Order of two Bloch levels at k = (1/2, 1/2, 0) in a body-centred tetragonal lattice with space group I4₁/amd

A particle in the infinite continuum has H = −∇² + V, with

V = C₁ + 0.6 C₂
C₁ = cos x sin y sin 2z
C₂ = cos 2x sin y sin z + cos x cos 2y cos z

The coordinates are the phases bᵢ·r of the conventional cell's reciprocal basis, so ∇² = ∂x² + ∂y² + 0.75∂z², with energies in units of ħ²b₁²/2m. Reciprocal vectors G = (h, j, l) have integer entries with h + j + l even, and |G|² = h² + j² + 0.75l².

At Bloch vector k = (1/2, 1/2, 0), sector A is odd under (x, y, z) → (−y + π/2, −x + 3π/2, z + π/2) and (−x, −y, −z). Sector B is even under (−y + π/2, −x + 3π/2, z + π/2), and odd under (−x, −y, −z). Bound their lowest levels, E_A and E_B, and Δ = E_B − E_A.

Bounds are rounded outwards (lower ones down, upper ones up), and each term in a sum's upper bound is rounded up. Percentages and bounds on Δ come from the printed numbers.

Term by term V ≥ −(1×1 + 0.6×2) = −2.2, and subdividing the cell proves V ≥ v = −1.85.

Sector A has symmetrized waves of kinetic energy 1.25, 2.5, 3.25, …, of which 13 are needed.

function | kinetic energy t | mean square
f₁ = sin(x/2 − y/2 − z) | 1.25 | 1/2
f₂ = sin(3x/2 − y/2) − sin(x/2 − 3y/2) | 2.5 | 1
f₃ = sin(3x/2 + y/2 + z) + sin(x/2 + 3y/2 − z) | 3.25 | 1
f₄ = sin(3x/2 − 3y/2 + z) | 5.25 | 1/2
f₅ = sin(3x/2 − y/2 + 2z) + sin(x/2 − 3y/2 + 2z) | 5.5 | 1
f₆ = sin(5x/2 + y/2) + sin(x/2 + 5y/2) | 6.5 | 1
f₇ = sin(x/2 − y/2 + 3z) | 7.25 | 1/2
f₈ = sin(3x/2 + 3y/2) cos 2z | 7.5 | 1/4
f₉ = sin(5x/2 − 3y/2) + sin(3x/2 − 5y/2) | 8.5 | 1
f₁₀ = sin(3x/2 + y/2 − 3z) + sin(x/2 + 3y/2 + 3z) | 9.25 | 1
f₁₁ = sin(5x/2 + y/2 − 2z) − sin(x/2 + 5y/2 + 2z) | 9.5 | 1
f₁₂ = sin(3x/2 − 3y/2 − 3z) | 11.25 | 1/2
f₁₃ = sin(5x/2 − 3y/2 − 2z) − sin(3x/2 − 5y/2 − 2z) | 11.5 | 1

C₁f₁ = (1/8) f₁ − (1/8) f₃ + (1/8) f₄ − (1/8) f₇ + (1/8) f₁₀ − (1/8) f₁₂
C₂f₁ = (1/8) f₂ − (1/8) f₅ − (1/8) f₆ + (1/4) f₈ + (1/8) f₉ + (1/8) f₁₁ − (1/8) f₁₃
Vf₁ = 0.125 f₁ + 0.075 f₂ − 0.125 f₃ + 0.125 f₄ − 0.075 f₅ − 0.075 f₆ − 0.125 f₇ + 0.15 f₈ + 0.075 f₉ + 0.125 f₁₀ + 0.075 f₁₁ − 0.125 f₁₂ − 0.075 f₁₃

So f₁ has energy θ = 1.25 + 0.125 = 1.375, and squared couplings (after normalization) w₂ = 0.075²×2 = 0.01125, w₃ = 0.125²×2 = 0.03125, w₄ = 0.125² = 0.015625, w₅ = 0.075²×2 = 0.01125, w₆ = 0.075²×2 = 0.01125, w₇ = 0.125² = 0.015625, w₈ = 0.15²/2 = 0.01125, w₉ = 0.075²×2 = 0.01125, w₁₀ = 0.125²×2 = 0.03125, w₁₁ = 0.075²×2 = 0.01125, w₁₂ = 0.125² = 0.015625 and w₁₃ = 0.075²×2 = 0.01125. Orthogonal to f₁, H ≥ t + v ≥ 2.5 − 1.85 = 0.65. By the Schur complement, any E below 0.65 with Σ w/(t + v − E) ≤ θ − E is a lower bound. At E = 0.63 the sum is 0.01125/0.02 + 0.03125/0.77 + 0.015625/2.77 + 0.01125/3.02 + 0.01125/4.02 + 0.015625/4.77 + 0.01125/5.02 + 0.01125/6.02 + 0.03125/6.77 + 0.01125/7.02 + 0.015625/8.77 + 0.01125/9.02 ≤ 0.563 + 0.041 + 0.006 + 0.004 + 0.003 + 0.004 + 0.003 + 0.002 + 0.005 + 0.002 + 0.002 + 0.002 = 0.637, and θ − E = 0.745, so E_A ≥ 0.63. Temple's inequality gives nothing from f₁, since 0.65, the bound on the sector's second level, doesn't exceed θ. V averages 0.125 in f₃, so f₁ + u f₃ has energy (1.375 − 0.5 u + 6.75 u²)/(1 + 2 u²), and u = 0.062 gives E_A ≤ 1.36.

Sector B starts at t = 0.5, 1.25, 2.5, …, of which twelve are needed.

function | t | mean square
g₁ = sin(x/2 + y/2) | 0.5 | 1/2
g₂ = sin(3x/2 + y/2 + z) − sin(x/2 + 3y/2 − z) | 3.25 | 1
g₃ = sin(3x/2 + y/2 − z) + sin(x/2 + 3y/2 + z) | 3.25 | 1
g₄ = cos(x/2 + y/2) sin 2z | 3.5 | 1/4
g₅ = sin(3x/2 − 3y/2 − z) | 5.25 | 1/2
g₆ = sin(3x/2 − y/2 + 2z) − sin(x/2 − 3y/2 + 2z) | 5.5 | 1
g₇ = sin(3x/2 − y/2 − 2z) − sin(x/2 − 3y/2 − 2z) | 5.5 | 1
g₈ = sin(5x/2 − y/2 + z) − sin(x/2 − 5y/2 + z) | 7.25 | 1
g₉ = sin(5x/2 − y/2 − z) + sin(x/2 − 5y/2 − z) | 7.25 | 1
g₁₀ = cos(3x/2 + 3y/2) sin 2z | 7.5 | 1/4
g₁₁ = sin(5x/2 + 3y/2 + z) − sin(3x/2 + 5y/2 − z) | 9.25 | 1
g₁₂ = sin(5x/2 + 3y/2 − z) + sin(3x/2 + 5y/2 + z) | 9.25 | 1

C₁g₁ = (1/4) g₄ + (1/8) g₆ − (1/8) g₇ − (1/4) g₁₀
C₂g₁ = (1/8) g₂ − (1/8) g₃ + (1/4) g₅ + (1/8) g₈ − (1/8) g₉ − (1/8) g₁₁ + (1/8) g₁₂
Vg₁ = 0.075 g₂ − 0.075 g₃ + 0.25 g₄ + 0.15 g₅ + 0.125 g₆ − 0.125 g₇ + 0.075 g₈ − 0.075 g₉ − 0.25 g₁₀ − 0.075 g₁₁ + 0.075 g₁₂

Here θ = 0.5, and w₂ = 0.075²×2 = 0.01125, w₃ = 0.075²×2 = 0.01125, w₄ = 0.25²/2 = 0.03125, w₅ = 0.15² = 0.0225, w₆ = 0.125²×2 = 0.03125, w₇ = 0.125²×2 = 0.03125, w₈ = 0.075²×2 = 0.01125, w₉ = 0.075²×2 = 0.01125, w₁₀ = 0.25²/2 = 0.03125, w₁₁ = 0.075²×2 = 0.01125 and w₁₂ = 0.075²×2 = 0.01125. E must stay below 1.25 − 1.85 = −0.6. At E = −0.61 the sum is 0.0225/2.01 + 0.03125/2.26 + 0.0225/4.01 + 0.0625/4.26 + 0.0225/6.01 + 0.03125/6.26 + 0.0225/8.01 ≤ 0.012 + 0.014 + 0.006 + 0.015 + 0.004 + 0.005 + 0.003 = 0.059, and θ − E = 1.11, so E_B ≥ −0.61. Temple fails, as −0.6 ≤ θ. V averages 0 in g₄, so g₁ + u g₄ has energy (0.5 + 0.25 u + 1.75 u²)/(1 + 0.5 u²), and u = −0.083 gives E_B ≤ 0.49.

So far −1.97 ≤ Δ ≤ −0.14, which already puts B lower. Now let P project on a sector's n functions of least kinetic energy, listed above or not. Ritz's upper bound ignores the rest. Schur's lower bound keeps the couplings to them, but lowers V to −1.85 among them. Aronszajn's lowers W = V + 1.85 ≥ 0 to WP(PWP)⁻¹PW, and also bounds the second level, which Temple's inequality needs.

sector | n | Ritz (upper) | Schur | Aronszajn | Temple | (upper − best lower)/splitting | time
A | 1 | 1.38 | 0.63 | 0.63 | no bound | 85% | 5 ms
A | 4 | 1.350 | 1.317 | 1.317 | 0.906 | 3.8% | 6 ms
A | 9 | 1.341 | 1.324 | 1.324 | 1.256 | 1.9% | 6 ms
A | 20 | 1.3311 | 1.3278 | 1.3278 | 1.3074 | 0.38% | 8 ms
A | 46 | 1.328419 | 1.328399 | 1.328400 | 1.328116 | 0.0022% | 19 ms
A | 105 | 1.32840145 | 1.32840140 | 1.32840140 | 1.32840046 | 5.7×10⁻⁶% | 36 ms
B | 1 | 0.50 | −0.61 | −0.61 | no bound | 126% | 4 ms
B | 3 | 0.500 | 0.406 | 0.414 | 0.070 | 9.8% | 4 ms
B | 7 | 0.481 | 0.436 | 0.438 | 0.187 | 4.9% | 4 ms
B | 16 | 0.4538 | 0.4499 | 0.4499 | 0.4082 | 0.44% | 6 ms
B | 36 | 0.450734 | 0.450653 | 0.450655 | 0.448769 | 0.0090% | 9 ms
B | 81 | 0.45066227 | 0.45066154 | 0.45066154 | 0.45063266 | 8.3×10⁻⁵% | 20 ms

Hence −0.87773991 ≤ Δ ≤ −0.87773913, and B is lower. Among all the levels at this k (uncertified), E_A is shared by bands 5 and 6 and E_B is shared by bands 1 and 2.

First-order perturbation theory gives Δ = −0.875. Second order gives 1.375 − 0.01125/1.25 − 0.03125/2 − 0.015625/4 − 0.01125/4.25 − 0.01125/5.25 − 0.015625/6 − 0.01125/6.25 − 0.01125/7.25 − 0.03125/8 − 0.01125/8.25 − 0.015625/10 − 0.01125/10.25 ≈ 1.327793 for A, which is provably too low, by about 0.069% of |Δ|. For B it gives 0.5 − 0.0225/2.75 − 0.03125/3 − 0.0225/4.75 − 0.0625/5 − 0.0225/6.75 − 0.03125/7 − 0.0225/8.75 ≈ 0.453796, which is provably too high, by about 0.36% of |Δ|.

Against E_B ≈ 0.4507, at n = 7 the Ritz value, 0.4808, is 0.0301 too high and the Schur bound, 0.4369, is 0.0138 too low. The omitted part of the state has mean kinetic energy 6.1 and mean potential −0.2 (uncertified), where the bound assumes −1.85. Giving every omitted function the least of their kinetic energies, 5.25, makes the Schur bound 0.4225, which multiplies its error by 2.0. Using the floor −2.2 instead makes the Schur bound 0.4322, which multiplies its error by 1.3.